Closed-form bounds for a C₂₂H₁₆ hydrocarbon with four hexagons in the Hubbard model

The molecule is C₂₂H₁₆, with the SMILES C=Cc1ccc2c(c1)cc(C=C)c1ccc3ccccc3c12. Its 22 carbons, numbered in that order, have one π orbital each, and the 25 bonds are 1–2–…–8, 9–10–11–12, 13–14–…–22, 3–8, 6–22, 7–9, 10–13, 13–22 and 16–21. The Hamiltonian is H = −t Σ hᵢⱼ + U Σ nᵢ↑nᵢ↓, where hᵢⱼ = Σσ (c†ᵢσ cⱼσ + h.c.) hops along a bond. Here t = 1 and U = 12, so energies are in units of t.

We bracket E₀, the lowest energy of this finite lattice model with 22 π electrons, from the bond graph and its spectrum. Working figures are rounded, while bounds come from interval arithmetic.

Bounds are rounded outwards (lower ones down, upper ones up), and working figures to the nearest. Gaps and percentages come from the printed bounds, and a percentage after “at least” is rounded down.

The graph is bipartite, with the 11 atoms 1, 3, 5, 7, 10, 12, 14, 16, 18, 20 and 22 on one sublattice and 11 on the other, so by Lieb's theorem the ground state has spin 0. Its adjacency matrix A has no zero eigenvalues, and the eigenvalues are ±x, where y = x² solves y¹¹ − 25y¹⁰ + 264y⁹ − … − 64 = 0. So x = 2.54088, 2.18717, 1.96059, 1.59608, 1.51870, 1.29176, 1.11505, 1, 0.78241, 0.53144 and 0.50575. Dropping the repulsion gives E₀ ≥ −2Σx ≥ −30.060.

At half filling the repulsion equals 6Σ(nᵢ − 1)². Shared equally among each atom's bonds, it leaves 25 dimers, whose lowest states are singlets at w/2 − √(w²/4 + 4), with w the mean of 12/degree over the two ends.

degrees | bonds | w | energy ≥
1 and 2 | 2 | 9 | −0.4245
2 and 2 | 5 | 6 | −0.6056
2 and 3 | 12 | 5 | −0.7016
3 and 3 | 6 | 4 | −0.8285

These add up to −17.2672. Give each atom all of its repulsion and half of each hop. Its d neighbours act as one orbital with hopping √d/2, so that star's lowest energy is 3 − √(9 + d). With two of degree 1, 12 of degree 2 and eight of degree 3, E₀ ≥ −2×0.1623 − 12×0.3167 − 8×0.4642 = −7.8386.

Langer and Mattis's bound splits H − 66 by spin, into two copies of Tσ + 3Σsᵢ(nᵢσ − ½), where Tσ is one spin's hopping and sᵢ = 2nᵢ,−σ − 1 = ±1 is conserved. With s the diagonal matrix of those signs, each is at least −½tr√(A² + 9 − 3(As + sA)). Changing sign on one sublattice reverses only the last term, so by concavity it can be dropped:
E₀ ≥ 66 − tr√(A² + 9) ≈ 66 − 2(3.93142 + 3.71264 + 3.58384 + 3.39816 + 3.36251 + 3.26629 + 3.20052 + 3.16228 + 3.10035 + 3.04671 + 3.04233) = −7.61410, and the certified bound is E₀ ≥ −7.615.

For upper bounds, let the two spins fill the negative levels of −A with opposite staggered potentials ±Δ. At Δ = 5.8, with ω = √(x² + Δ²), each eigenvalue ±x contributes −x²/ω to the hopping energy and Δ/ω to the total staggered moment.

x | eigenvalues | ω | x²/ω | Δ/ω
2.54088 | 2 | 6.3321 | 1.0196 | 0.9160
2.18717 | 2 | 6.1987 | 0.7717 | 0.9357
1.96059 | 2 | 6.1224 | 0.6278 | 0.9473
1.59608 | 2 | 6.0156 | 0.4235 | 0.9642
1.51870 | 2 | 5.9955 | 0.3847 | 0.9674
1.29176 | 2 | 5.9421 | 0.2808 | 0.9761
1.11505 | 2 | 5.9062 | 0.2105 | 0.9820
1.00000 | 2 | 5.8856 | 0.1699 | 0.9855
0.78241 | 2 | 5.8525 | 0.1046 | 0.9910
0.53144 | 2 | 5.8243 | 0.0485 | 0.9958
0.50575 | 2 | 5.8220 | 0.0439 | 0.9962

The hopping energy is −8.1710, and the moment per atom is m = 0.96884. Each atom's double occupancy is (1 − mᵢ²)/4, and uneven moments only lower the total, so this spin-density wave's repulsion is at most 66(1 − m²) ≈ 4.0490, and E₀ ≤ −4.121. A self-consistent unrestricted determinant reaches −4.125, with |n↑ − n↓| = 0.99 (1, 12), 0.97 (2, 4, 5, 8, 9, 11, 14, 15, 17, 18, 19, 20) and 0.96 (3, 6, 7, 10, 13, 16, 21, 22) on the atoms in brackets.

A product of singlets puts the six-electron ground state on the hexagons {3, 4, 5, 6, 7, 8} and {13, 14, 15, 16, 21, 22} (at most −1.3998 each) and the two-electron one on 1–2, 9–10, 11–12, 17–18 and 19–20 (6 − √40 = −0.3246 each). The other eight bonds average to zero, so E₀ ≤ −4.422.

With the product of singlets, −7.615 ≤ E₀ ≤ −4.422, a gap of 72% of that state's binding energy from separate atoms. A matrix-product state of bond dimension 200 reaches −5.438, so at least 31% of that gap is on the upper side. Redoing the closed-form constructions at other U, with Δ retuned (to 0, the free determinant, for U ≤ 2), gives:

U | E₀ ≥ | ≤ spin-density wave | ≤ product of singlets | gap to the best of these
0.5 | −27.472 | −27.309 | −23.378 | 0.60%
1 | −25.196 | −24.559 | −21.009 | 2.6%
2 | −21.446 | −19.059 | −16.999 | 13%
4 | −16.214 | −11.452 | −11.479 | 41%
8 | −10.510 | −6.100 | −6.456 | 63%
16 | −5.919 | −3.105 | −3.351 | 77%